An electron in a disc with a magnetic field: local-energy bounds

In effective atomic units, H = ½(−i∇ + A)² acts in the 2D continuum region r < 4, with ψ = 0 at r = 4. The vector potential A_φ = 0.125r describes a uniform field B = 0.25. States go as e^(imφ). Bound E, the lowest level with m = 1, from both sides. Levels are counted within that sector.

Bounds, including intermediate ones, are rounded outwards (lower ones down, upper ones up). Gaps and shortfalls come from the printed numbers.

Here ½(m/r + A_φ)² = 0.5/r² + 0.125 + 0.0078125r². Since 0.125 + 0.0078125r² ≥ 0.125, and the lowest level without it is at least 0.4588, E ≥ 0.5838.

Put r = 4x and write the radial function as r f(x). On 0 < x < 1,
  Hf = [−x f″ − 3f′ + (4x + 4x³)f]/(32x).
The boundary condition is f(1) = 0. If f > 0 inside, E lies between the extremes of the local energy e = Hf/f (Barta). For e to stay finite, f needs f′(0) = 0 and f″(1) = −3f′(1).

For f = a₀ + a₁x + a₂x² + a₃x³ that means a₁ = 0, a₀ + a₁ + a₂ + a₃ = 0 and 3a₁ + 8a₂ + 15a₃ = 0, so f = 7 − 15x² + 8x³ = (1 − x)(7 + 7x − 8x²). Then e = (37 + 7x − x² + 7x³ − 8x⁴)/(56 + 56x − 64x²), which is least near x = 0.34 and greatest at x = 1, so 0.582 ≤ E ≤ 0.875.

Degree 7 allows:
  f = (1 − x)(19 + 19x − 19x² − 19x³ + 11x⁴ + 7x⁵ − 4x⁶) = 19 − 38x² + 30x⁴ − 4x⁵ − 11x⁶ + 4x⁷,
  f′ = −76x + 120x³ − 20x⁴ − 66x⁵ + 28x⁶,
  f″ = −76 + 360x² − 80x³ − 330x⁴ + 168x⁵,
  32x·Hf = 380x − 796x³ + 140x⁴ + 496x⁵ − 268x⁶ + 76x⁷ − 44x⁹ + 16x¹⁰,
  e = (95 + 95x − 104x² − 69x³ + 55x⁴ − 12x⁵ + 7x⁶ + 7x⁷ − 4x⁸)/(152 + 152x − 152x² − 152x³ + 88x⁴ + 56x⁵ − 32x⁶).
Expand both polynomials in x^j(1 − x)^(8 − j):
j | numerator | denominator | ratio
0 | 95 | 152 | 0.62500
1 | 855 | 1368 | 0.62500
2 | 3221 | 5168 | 0.62326
3 | 6622 | 10640 | 0.62237
4 | 8125 | 13008 | 0.62462
5 | 6083 | 9680 | 0.62841
6 | 2706 | 4312 | 0.62755
7 | 661 | 1064 | 0.62124
8 | 70 | 112 | 0.62500
The denominators are positive, so f has no other zero and e is a weighted mean of the ratios. Rows 7 and 5 prove 0.62124 ≤ E ≤ 0.62841. Subdivision sharpens that to 0.62387 ≤ E ≤ 0.62586, with e least near x = 0.28.

The next level in the sector is Δ ≈ 1.08 higher. Polynomials fitted to flatten e about a numerical solution's energy, checked exactly, give:
degree | lower | upper | gap/Δ | seconds
5 | 0.612 | 0.639 | 0.025 | 0.007
7 | 0.6244 | 0.6256 | 0.0011 | 0.01
9 | 0.624985 | 0.625015 | 2.8e-5 | 0.02
11 | 0.62499973 | 0.62500027 | 5.0e-7 | 0.02

At E ≈ 0.6250 the eigenfunction's series begins 1 − 2x² + 1.5x⁴, and f/19 begins 1 − 2x² + 1.58x⁴ − 0.211x⁵. The printed f of degree 7 has ⟨r⟩ ≈ 2.183, against 2.182 for the eigenfunction (both uncertified). Its bounds are 0.0018 Δ apart, while its mean energy is only 2.7e-7 Δ above E (from unrounded values). The comparison bound falls short of the best upper bound by 0.038 Δ (potential's minimum).

Local-energy bounds on the lowest level at five values of m:
m | lower | upper
1 | 0.6249 | 0.6251
0 | 0.2073 | 0.2074
−1 | 0.3749 | 0.3751
−2 | 0.6249 | 0.6251
−3 | 0.9548 | 0.9549
So E lies above the lowest levels of m = 0 and −1, and below every level of m = −3.